The vorticity at which a superconducting ring nucleates in a non-uniform field

The linearized Ginzburg–Landau operator H = (−i∇ − A)² acts on the continuum ring 1/3 < r < 1, with ∂ψ/∂r = 0 at r = 1/3 and ∂ψ/∂r = 0 at r = 1. The field is B = 10 − 16r², in the hole too, so A_φ = 5r − 4r³. Which angular factor e^(imφ) has the lowest level E, and what is E?

Bounds are rounded outwards (lower ones down, upper ones up). Gaps come from the printed numbers.

The enclosed flux is Φ = 5r² − 4r⁴ quanta, and sector m has the potential (m − Φ)²/r². Since 41/81 ≤ Φ ≤ 1.5625, any m < 0 or m > 2 has a higher potential everywhere than the nearer of those two, and can't be lowest. Put r = 1/3 + (2/3)x and call the radial function f(x). For f > 0 obeying the boundary conditions, a sector's lowest level lies within the range of Hf/f (Barta). When its numerator and denominator are expanded in x^j(1 − x)^(n − j), with n the larger degree, Hf/f is a weighted mean of the ratios of their coefficients. Numerical solutions suggest separating the sectors at 1.3.

m = 1: Hf = [−(6561 + 26244x + 26244x²)f″ − (13122 + 26244x)f′ + (6400 − 47360x + 60736x² + 140416x³ − 102848x⁴ − 161792x⁵ + 22528x⁶ + 65536x⁷ + 16384x⁸)f]/(2916 + 11664x + 11664x²), with f′(1) = 0 and f′(0) = 0.
  f = 3 + x² − 3x³ + 3x⁴ − x⁵, f′ = 2x − 9x² + 12x³ − 5x⁴,
  Hf/f = (3039 − 51357x + 218963x² + 46124x³ − 377875x⁴ − 9774x⁵ − 113472x⁶ + 351936x⁷ + 54048x⁸ − 192288x⁹ + 24576x¹⁰ + 62464x¹¹ − 8192x¹² − 8192x¹³)/(4374 + 17496x + 18954x² + 1458x³ − 7290x⁴ − 1458x⁵ + 11664x⁶ − 5832x⁷).
The ratios are 3039/4374 ≈ 0.69, −11850/74358 ≈ −0.16, −160279/570078 ≈ −0.28, −65691/2615652 ≈ −0.03, 3000675/8026290 ≈ 0.37, 13283304/17415810 ≈ 0.76, 28537686/27529956 ≈ 1.04, 36150462/32157648 ≈ 1.12, 27643761/27820098 ≈ 0.99, 11784042/17649090 ≈ 0.67, 1808649/8000046 ≈ 0.23, −492075/2458188 ≈ −0.20, −177147/459270 ≈ −0.39, 0/39366 ≈ 0.00, all below 1.3.

m = 0: Hf = [−(6561 + 13122x)f″ − 13122f′ + (6724 + 35096x + 44976x² − 32480x³ − 79360x⁴ − 3072x⁵ + 28672x⁶ + 8192x⁷)f]/(2916 + 5832x).
  f = 5 + x² + 2x³ − 2x⁴, f′ = 2x + 6x² − 8x³,
  Hf/f = (10249 + 22130x + 76436x² + 153024x³ − 147540x⁴ − 14040x⁵ − 45456x⁶ − 27936x⁷ + 90624x⁸ + 35840x⁹ − 20480x¹⁰ − 8192x¹¹)/(7290 + 14580x + 1458x² + 5832x³ + 2916x⁴ − 5832x⁵).
The ratios are 10249/7290 ≈ 1.41, 134869/94770 ≈ 1.42, 861431/548208 ≈ 1.57, 3527883/1877904 ≈ 1.88, 9866118/4257360 ≈ 2.32, 19040814/6730128 ≈ 2.83, 25284042/7578684 ≈ 3.34, 22742370/6074028 ≈ 3.74, 13416273/3386934 ≈ 3.96, 4972509/1246590 ≈ 3.99, 1113183/271188 ≈ 4.10, 124659/26244 ≈ 4.75, all above 1.3.

m = 2: Hf = [−(6561 + 26244x + 26244x²)f″ − (13122 + 26244x)f′ + (58564 − 143264x + 6304x² + 223360x³ − 61376x⁴ − 161792x⁵ + 22528x⁶ + 65536x⁷ + 16384x⁸)f]/(2916 + 11664x + 11664x²).
  f = 5 + 19x² − 49x³ + 68x⁴ − 59x⁵ + 29x⁶ − 6x⁷, f′ = 38x − 147x² + 272x³ − 295x⁴ + 174x⁵ − 42x⁶,
  Hf/f = (21751 − 141647x + 1720293x² − 5071778x³ + 5696276x⁴ + 2588260x⁵ − 10826332x⁶ + 9143648x⁷ − 3935824x⁸ − 399872x⁹ + 2528800x¹⁰ − 999616x¹¹ − 564224x¹² + 399360x¹³ + 40960x¹⁴ − 49152x¹⁵)/(7290 + 29160x + 56862x² + 39366x³ − 75816x⁴ + 24786x⁵ + 94770x⁶ − 183708x⁷ + 134136x⁸ − 34992x⁹).
The ratios are 21751/7290 ≈ 2.98, 184618/138510 ≈ 1.33, 2021090/1230552 ≈ 1.64, 14298859/6749082 ≈ 2.12, 57148401/25396902 ≈ 2.25, 146043352/69132528 ≈ 2.11, 267856244/140354370 ≈ 1.91, 386152625/216421146 ≈ 1.78, 458837481/255772566 ≈ 1.79, 443071458/231902190 ≈ 1.91, 328234626/160108812 ≈ 2.05, 174516525/82719630 ≈ 2.11, 62633007/30986874 ≈ 2.02, 14227164/7957764 ≈ 1.79, 1942056/1255338 ≈ 1.55, 150903/91854 ≈ 1.64, all above 1.3.

So the ground state has m = 1. Polynomials fitted to flatten Hf/f about the numerical energies, checked exactly, for it and for m = 2, which lies about 1.55 higher:
degree | E ≥ | E ≤ | m = 2 level ≥ | ≤ | E's gap/splitting | seconds
3 | −0.4 | 1.7 | −3 | 11 | 1.4 | 0.01
4 | −0.5 | 1.3 | −1.1 | 5.3 | 1.2 | 0.02
6 | 0.23 | 0.43 | 1.45 | 2.37 | 0.13 | 0.02
8 | 0.312 | 0.338 | 1.80 | 1.96 | 0.017 | 0.02
11 | 0.32408 | 0.32497 | 1.8757 | 1.8820 | 5.7e-4 | 0.04
15 | 0.3245157 | 0.3245238 | 1.878762 | 1.878836 | 5.2e-6 | 0.04

The candidate sectors' lowest levels are about 3.388 (m = 0), 0.325 (m = 1) and 1.879 (m = 2).

The lowest sector as B is scaled:
factor | m | lower | upper
0.3 | 0 | 0.3066 | 0.3067
0.55 | 1 | 0.4298 | 0.4299
0.85 | 1 | 0.2095 | 0.2096
1 | 1 | 0.3245 | 0.3246
1.1 | 1 | 0.4847 | 0.4848
So E is lower at factor 0.85 than at 0.55, although the field is stronger.